The saturation field of a Heisenberg magnet on an infinite zigzag ladder

Site i has spin sᵢ and spin vector Sᵢ (ħ = 1). H is the sum of h over all shifts of the site numbers by multiples of 2. When −BΣᵢ Sᵢᶻ is added, the fully polarized state is a ground state exactly when B ≥ B*. Enclose B* for
  (a) h = S₁·S₂ + S₁·S₃ + S₂·S₃ + S₂·S₄, with all spins 1/2
  (b) h = S₁·S₂ + S₁·S₃ + S₂·S₃ + S₂·S₄, with all spins 1
  (c) h = 3S₁·S₂ + S₁·S₃ + 2S₂·S₃ + S₂·S₄, with all spins 1/2
  (d) h = 3S₁·S₂ + 4S₁·S₃ + 2S₂·S₃ + 4S₂·S₄, with all spins 1/2

Bounds are rounded outwards (lower ones down, upper ones up). Percentages come from the rounded numbers as printed.

(a) Put nᵢ = sᵢ − Sᵢᶻ ≥ 0 and let J be the couplings. Counted from the polarized state, the energy is Σ Jnᵢnⱼ + Σ (B − Σⱼ Jsⱼ)nᵢ plus the transverse exchange. With |A|² = A†A, that exchange is the cross part of W/2, where
  W = (1/4)|2S₁⁺ + S₂⁺ + 2S₃⁺|² + (1/4)|2S₂⁺ + S₃⁺ + 2S₄⁺|² + translates.
The rest of W is Σ κᵢSᵢ⁻Sᵢ⁺, and Sᵢ⁻Sᵢ⁺ = nᵢ(2sᵢ + 1 − nᵢ) ≤ 2sᵢnᵢ. Both W and Σ Jnᵢnⱼ are nonnegative and can be dropped. So no number of flips lowers the energy once B ≥ Σⱼ Jsⱼ + κᵢsᵢ at every site:
site | Σⱼ Jsⱼ | κᵢ | field
1 | 2 | 1 + 1 + 1/4 = 9/4 | 25/8
2 | 2 | 1/4 + 1 + 1 = 9/4 | 25/8
So B* ≤ 25/8.

One magnon, made by Σ uᵢSᵢ⁻, lowers the energy if B < Σ Jsᵢsⱼ(uᵢ − uⱼ)²/Σ sᵢuᵢ². With u = (1, 0), changing sign from cell to cell,
  B* ≥ [(1/2)·1² + (1/4)·2²]/[(1/2)·1²] = 3.

Hence 3 ≤ B* ≤ 3.125, a gap of 4.2% of the lower bound.

(b) Now
  W = (1/4)|2S₁⁺ + S₂⁺ + 2S₃⁺|² + (1/4)|2S₂⁺ + S₃⁺ + 2S₄⁺|² + translates.
It is enough that B reach these fields:
site | Σⱼ Jsⱼ | κᵢ | field
1 | 4 | 1 + 1 + 1/4 = 9/4 | 25/4
2 | 4 | 1/4 + 1 + 1 = 9/4 | 25/4
So B* ≤ 25/4.

With u = (1, 0), changing sign from cell to cell,
  B* ≥ [2·1² + 2²]/[1²] = 6.

Hence 6 ≤ B* ≤ 6.25, a gap of 4.2% of the lower bound.

(c) Now
  W = (1/6)|3S₁⁺ + 3S₂⁺ + 2S₃⁺|² + (1/6)|2S₂⁺ + 3S₃⁺ + 3S₄⁺|² + translates.
It is enough that B reach these fields:
site | Σⱼ Jsⱼ | κᵢ | field
1 | 7/2 | 3/2 + 2/3 + 3/2 = 11/3 | 16/3
2 | 7/2 | 3/2 + 2/3 + 3/2 = 11/3 | 16/3
So B* ≤ 16/3.

With u = (1, −1) in every cell,
  B* ≥ [(5/4)·2²]/[1²] = 5.

Hence 5 ≤ B* ≤ 5.3334, a gap of 6.7% of the lower bound.

(d) Now
  W = 2|S₁⁺ + S₃⁺|² + (1/3)|3S₁⁺ + S₂⁺ + 2S₃⁺|² + (2/3)|2S₂⁺ + S₃⁺ + 3S₄⁺|² + translates.
It is enough that B reach these fields:
site | Σⱼ Jsⱼ | κᵢ | field
1 | 13/2 | 2 + 2 + 3 + 4/3 + 2/3 = 9 | 11
2 | 13/2 | 1/3 + 8/3 + 6 = 9 | 11
So B* ≤ 11.

With u = (1, −1), changing sign from cell to cell,
  B* ≥ [(11/4)·2²]/[1²] = 11. The bounds meet, so B* = 11.